Certified correlations of the spin-½ XXZ comb with a Dzyaloshinskii–Moriya term

Each cell n ∈ ℤ has spins aₙ and bₙ of length ½ (ħ = 1), and

H = Σₙ [aˣₙaˣₙ₊₁ + aʸₙaʸₙ₊₁ + 3 (aᶻₙaᶻₙ₊₁ + aᶻₙbᶻₙ) + aˣₙbˣₙ + aʸₙbʸₙ + 0.5 (aᶻₙaˣₙ₊₁ − aˣₙaᶻₙ₊₁)].

Bound the mean of O = aᶻₙbᶻₙ, averaged over n, in every ground state, and then other correlations.

Bounds are rounded outwards (lower ones down, upper ones up). Widths come from the printed bounds.

The spectrum of O runs from −0.25 to 0.25. A matrix-product state of bond dimension χ = 32 has energy at most U = −1.6264 per cell. A ground state of H is a trial state for H + tΣₙO, so if that operator's energy is at least L(t), then t⟨O⟩ ≥ L(t) − U.

For t = −2, that operator is the sum of the translates of

K = 0.5 (aˣ₁aˣ₂ + aʸ₁aʸ₂) + 0.5 (aˣ₂aˣ₃ + aʸ₂aʸ₃) + 2 aᶻ₁aᶻ₂ + aᶻ₂aᶻ₃ + 0.25 (aˣ₁bˣ₁ + aʸ₁bʸ₁) + 0.75 (aˣ₂bˣ₂ + aʸ₂bʸ₂) + aᶻ₂bᶻ₂ + 0.25 (aᶻ₁aˣ₂ − aˣ₁aᶻ₂) + 0.25 (aᶻ₂aˣ₃ − aˣ₂aᶻ₃).

The lowest of the 32 levels of K is −1.2186. So ⟨O⟩ ≤ (−1.219 + 1.6264)/(−2) ≤ −0.203.

Averaged over translations, any state's density matrix on the consecutive sites b₁, a₂, b₂, a₃, b₃, a₄, b₄ (written b₁…b₄) has equal marginals on its first and last five spins. Minimizing the energy over all such matrices, at round values of t picked with hindsight from the optimization below, gives:

t | L(t) | ⟨O⟩
−5 | −1.302 | ≤ −0.064
−2 | −1.164 | ≤ −0.231
−1 | −1.396 | ≤ −0.230
2 | −2.126 | ≥ −0.250
5 | −2.868 | ≥ −0.249
10 | −4.111 | ≥ −0.249

With t optimized for each side, and shown rounded, the interval closes as follows. Each row rests on separate certificates, which are not printed. At infinite t, H drops out, which leaves a bound on O alone, such as an end of its spectrum. Widths are fractions of the operator's spectral range.

best cluster tried of each length, by L(0) | L(0) | best t (lower, upper) | ⟨O⟩ | width | time
a₁b₁a₂ | −1.801 | ∞, −2.4 | −0.25 to −0.100 | 30% | 0.03 s
a₁…b₂ | −1.781 | ∞, −2.17 | −0.25 to −0.101 | 30% | 0.04 s
a₁…a₃ | −1.654 | 17, −1.84 | −0.25 to −0.217 | 6.6% | 0.06 s
b₁…a₄ | −1.649 | 16, −1.87 | −0.25 to −0.225 | 5.0% | 0.1 s
b₁…b₄ | −1.6362 | 5.4, −1.5 | −0.249 to −0.232 | 3.4% | 0.5 s

Without any U, b₁…b₄ allows −0.25 to 0.25; with U = −1.49999 (χ = 1), −0.25 to −0.175; with U = −1.6226 (χ = 2), −0.249 to −0.230.

The same method bounds other means. The last two columns, from the density matrix that gives L(0) and from the trial state, are uncertified.

operator | spectral range | proved on b₁…b₄ | width | at L(0) | trial state
aˣₙaˣₙ₊₁ + aʸₙaʸₙ₊₁ | 1 | −0.119 to −0.040 | 7.9% | −0.079 | −0.078
aᶻₙaᶻₙ₊₁ | 0.5 | −0.228 to −0.179 | 9.8% | −0.206 | −0.213
aˣₙbˣₙ + aʸₙbʸₙ | 1 | −0.278 to −0.137 | 14% | −0.207 | −0.178
aᶻₙbᶻₙ | 0.5 | −0.249 to −0.232 | 3.4% | −0.243 | −0.243
aᶻₙaˣₙ₊₁ − aˣₙaᶻₙ₊₁ | 1 | −0.024 to 0.010 | 3.4% | −0.005 | −0.005
aˣₙbˣₙ | 0.5 | −0.139 to −0.068 | 14% | −0.104 | −0.089
aʸₙbʸₙ | 0.5 | −0.139 to −0.068 | 14% | −0.104 | −0.089
bˣₙaˣₙ₊₁ | 0.5 | −0.011 to 0.033 | 8.8% | 0.010 | 0.008
bᶻₙaᶻₙ₊₁ | 0.5 | 0.177 to 0.227 | 10% | 0.205 | 0.212

The signs of ⟨aᶻₙaˣₙ₊₁ − aˣₙaᶻₙ₊₁⟩ and ⟨bˣₙaˣₙ₊₁⟩ stay open.